Partition function of an Ising spin glass on a 3×3 torus

Spins σ = ±1 on sites a to i have H = −ΣJσσ′ over 18 bonds.
J = 1: ab, ac, de, df, ef, hi
J = −1: bh, ci, dg, eh, fi
J = 2: be, cf, gi
J = −2: ad, ag, bc, gh
Bound ln Z at kT = 3.

Bounds are rounded outwards (lower ones down, upper ones up), and the gaps between them come from the printed numbers.

As a trial state, keep only the tree ad, ag, bc, be, cf, ci, gh, gi. Correlations multiply along it, with t₁ = tanh(1/3) = 0.3215 and t₂ = tanh(2/3) = 0.5828, so the other bonds' J⟨σσ⟩ are: ab via gic, −t₁t₂³; ac via gi, t₁t₂²; bh via cig, t₁t₂³; de via agicb, t₁t₂⁵; df via agic, −t₁t₂⁴; dg via a, −t₂²; ef via bc, −t₂³; eh via bcig, t₁t₂⁴; fi via c, t₁t₂; hi via g, −t₂². Gibbs–Bogoliubov adds (t₁t₂ − 2t₂² + t₁t₂² − t₂³ + t₁t₂⁵)/T to 9 ln 2 + 7 ln cosh(2/3) + ln cosh(1/3), so ln Z ≥ 7.558. Retuning the tree's correlations gives 7.632, with ci moving most, to −0.57.

If a random tree contains each bond with probability ρ, then H is the mean of tree models with couplings J/ρ, and convexity bounds ln Z from above. With the three trees
ag, bc, bh, cf, df, ef, gh, gi
ab, ac, ad, ci, dg, eh, fi, hi
ad, ag, bc, be, cf, de, gh, gi
equally likely, ln Z ≤ 9 ln 2 + (23/3) ln cosh(1) + (1/3) ln cosh(2) ≤ 10.006. Weighting all spanning trees by Π|J| makes ρ = |J| times the effective resistance: it runs from 93/275 on dg to about 0.58 on be. The unrounded values give 9.996.

Any n sites can hold Σρ ≤ n − 1, and within that limit the best ρ evens out |J|/ρ. The densest part is the whole graph, with Σ|J| = 25 for eight tree bonds. So ln Z ≤ 9 ln 2 + 8 ln cosh(25/24) ≤ 9.966, whatever the signs.

Splitting Z by the relative signs of some spins merges them into one, which feels the sum of their fields. Each line bounds one branch's ln Z with its own best ρ, after any constant ΣJσσ′/T among the merged spins.
h = i: field −b − c − e − f; 1/3 + 8 ln 2 + 7 ln cosh(20/21) ≤ 8.6646
h = −i: field −b + c − e + f − 4g; −1/3 + 8 ln 2 + ln cosh(4/3) + 6 ln cosh(10/9) ≤ 9.0444
h = i = a: field −2d − e − f − 2g; 1/3 + 7 ln 2 + 6 ln cosh(8/9) ≤ 7.29678
h = i = −a: field −2b − 2c + 2d − e − f + 2g; 1/3 + 7 ln 2 + 5 ln cosh(17/15) + ln cosh(1) ≤ 8.31323
h = −i = a: field 2c − 2d − e + f − 6g; −1/3 + 7 ln 2 + ln cosh(2) + 5 ln cosh(16/15) ≤ 8.27098
h = −i = −a: field −2b + 2d − e + f − 2g; −1/3 + 7 ln 2 + 6 ln cosh(1) ≤ 7.12139
h = i = a = d: field −3g; −1/3 + 6 ln 2 + ln cosh(1) + 3 ln cosh(7/9) ≤ 5.0878
h = i = a = −d: field −2e − 2f − g; 1 + 6 ln 2 + 4 ln cosh(11/12) + ln cosh(1/3) ≤ 6.7008
h = i = −a = d: field −2b − 2c + g; 1 + 6 ln 2 + 2 ln cosh(1) + 2 ln cosh(5/6) + ln cosh(1/3) ≤ 6.7074
h = i = −a = −d: field −2b − 2c − 2e − 2f + 3g; −1/3 + 6 ln 2 + 4 ln cosh(5/4) + ln cosh(1) ≤ 6.8024
h = −i = a = d: field 2c + 2f − 7g; −1 + 6 ln 2 + ln cosh(7/3) + 2 ln cosh(1) + 2 ln cosh(5/6) ≤ 6.3024
h = −i = a = −d: field 2c − 2e − 5g; 1/3 + 6 ln 2 + ln cosh(5/3) + 4 ln cosh(11/12) ≤ 6.9882
h = −i = −a = d: field −2b + 2f − 3g; 1/3 + 6 ln 2 + ln cosh(1) + 4 ln cosh(11/12) ≤ 6.4134
h = −i = −a = −d: field −2b − 2e − g; −1 + 6 ln 2 + 2 ln cosh(1) + 2 ln cosh(5/6) + ln cosh(1/3) ≤ 4.7074
The table sums Z over these branches and those of further splits, giving each its own retuned tree for the lower bound. The spins are picked greedily for the upper bound, in an untimed search. Gaps are relative to ln Z − 9 ln 2, which by enumeration is 1.780.
spins merged | ln Z ≥ | ln Z ≤ | gap | time
hi | 7.757 | 9.566 | 102% | 0.07 s
hia | 7.818 | 9.278 | 82% | 0.1 s
hiad | 7.892 | 8.526 | 36% | 0.1 s
hiadb | 7.982 | 8.288 | 17% | 0.2 s
hiadbf | 8.018 | 8.019 | 0.056% | 0.04 s

Of six rings of 3 bonds, abc, adg and ghi are frustrated; of nine rings of 4 bonds, abed, abhg, acfd, bcfe, bcih and dehg are frustrated. Enumeration gives the levels −15 (×2), −13 (×8), −11 (×14), −9 (×28), … and ln Z = 8.018. Bethe's choice ρ = 1 gives 8.291, which the bounds already show to be too high. At other temperatures, without branching, ln Z is bounded as follows.
T | tree ≥ | exact | reweighted ≤
12 | 6.33 | 6.37 | 6.51
6 | 6.61 | 6.74 | 7.28
3/2 | 11.38 | 11.77 | 17.49
3/4 | 20.86 | 20.97 | 34.03